Lowest level of an undecomino with repulsive, hard and free walls

· · · A
B C D E
F G H I
J K · ·

In the union of these 11 unit squares, a particle has the energy ∫|∇ψ|² + ∮αψ², so that ∂ψ/∂n + αψ = 0 on the boundary. Here α = 0 (free, or Neumann) along the bottom of JK; α = ∞ (hard, ψ = 0) along the right of K, the left of A and the top of A; and α = 5 on every other wall. Bound the lowest eigenvalue λ, in the continuum. Where is the coarse lower bound's slack?

Bounds are rounded outwards (lower ones down, upper ones up). Gaps come from the printed bounds.

Along a straight run of squares, the energy per unit probability is at least the lowest level of an interval with the same length and end coefficients.

direction | runs | length | α at the ends | level ≥
along x | A | 1 | 5, ∞ | 7.041
along x | BCDE, FGHI | 4 | 5, 5 | 0.510
along x | JK | 2 | 5, ∞ | 2.048
along y | AEI | 3 | 5, ∞ | 0.965
along y | BFJ, CGK | 3 | 0, 5 | 0.241
along y | DH | 2 | 5, 5 | 1.726

No square's two runs are cheaper than B's, so slicing gives λ ≥ 0.751.

From above, try a piecewise bilinear ψ with these corner values:

 ·  ·  ·  0  0
 1  4  4  0  1
 4 18 17  8  1
 5 20  0  3  0
 5 18  0  ·  ·

Summed over A to K, ∫|∇ψ|² = (4 + 988 + 1096 + 940 + 214 + 1276 + 1360 + 924 + 220 + 1186 + 2176)/6 = 5192/3 and ∫ψ² = (4 + 2104 + 4708 + 2356 + 316 + 5608 + 7396 + 2190 + 430 + 5776 + 4336)/36 = 8806/9. The integral of ψ² is 265/3 where α = 5. So λ ≤ 2793/1258 ≤ 2.221.

Hersch's method gives each shared edge its own number p, and adds p∫ψ² over that edge to the energy on one side and −p∫ψ² on the other, which changes nothing in total. Each square then separates into intervals with these Robin coefficients at their ends (α at walls), and λ is at least the lowest square's level. The table gives each interval's two coefficients and its ground state, with rounded constants and coordinates measured within the square, and adds up the exact levels, each rounded down.

square | x ends: ground state | y ends: ground state | level ≥
A | (∞, 5): sin(2.65x) | (−2.35, ∞): sinh(2.30(1−y)) | 7.041 − 5.307 = 1.734
B | (5, −0.44): sin(0.949x + 0.19) | (−0.49, 5): sin(0.892(1−y) + 0.18) | 0.900 + 0.795 = 1.695
C | (0.44, 0.21): cos(0.778x − 0.51) | (−0.35, 5): sin(1.04(1−y) + 0.21) | 0.605 + 1.084 = 1.689
D | (−0.21, 0.68): cos(0.531x + 0.38) | (−0.18, 5): sin(1.19(1−y) + 0.23) | 0.282 + 1.409 = 1.691
E | (−0.68, 5): sin(0.609(1−x) + 0.12) | (0.05, 2.35): sin(1.16(1−y) + 0.46) | 0.371 + 1.337 = 1.708
F | (5, −0.27): sin(1.11x + 0.22) | (0.03, 0.49): cos(0.673y − 0.045) | 1.240 + 0.453 = 1.693
G | (0.27, 0.63): cos(0.901x − 0.29) | (0.62, 0.35): cos(0.940y − 0.58) | 0.812 + 0.883 = 1.695
H | (−0.63, 0.81): sinh(0.559(1−x) + 0.85) | (5, 0.18): sin(1.42y + 0.28) | −0.312 + 2.016 = 1.704
I | (−0.81, 5): sin(0.241(1−x) + 0.048) | (5, −0.05): sin(1.28y + 0.25) | 0.058 + 1.640 = 1.698
J | (5, 0): cos(1.31(1−x)) | (0, −0.03): cosh(0.174y) | 1.726 − 0.031 = 1.695
K | (0, ∞): cos(πx/2) | (0, −0.62): cosh(0.879y) | 2.467 − 0.772 = 1.695

Hence λ ≥ 1.689, set by C. Subdividing tightens this. Each row below uses the optimal p on its grid for the lower bound, and Rayleigh–Ritz with piecewise biquadratic functions for the upper one. Graded parts grow as 1:3:5:… from both ends.

parts per side | numbers p | functions | lower | upper | gap/upper | time
1 | 14 | 53 | 1.695 | 1.849 | 8.3% | 6 ms
2 equal | 72 | 195 | 1.739 | 1.825 | 4.7% | 20 ms
4 graded | 320 | 743 | 1.768 | 1.807 | 2.2% | 30 ms
8 graded | 1344 | 2895 | 1.784 | 1.800 | 0.89% | 0.1 s
16 graded | 5504 | 11423 | 1.7911 | 1.7975 | 0.36% | 0.5 s

With undivided squares, the best p makes all 11 levels equal, and their Lagrange multipliers act as probabilities. On the best trial state the 11 inequalities have a total slack of 1.7975 − 1.695 ≈ 0.10. The shares, uncertified, are:

square | multiplier | trial probability | slack
G | 23.9% | 23.0% | 63.3%
F | 12.6% | 14.2% | 1.4%
J | 14.0% | 14.1% | 0.8%
C | 11.4% | 12.2% | 1.5%
K | 11.8% | 11.8% | 17.6%
H | 9.7% | 8.5% | 7.0%
D | 8.2% | 7.5% | 2.0%
B | 4.4% | 5.3% | 0.1%
E | 2.1% | 1.7% | 4.6%
I | 1.8% | 1.7% | <0.1%
A | 0.1% | <0.1% | 1.7%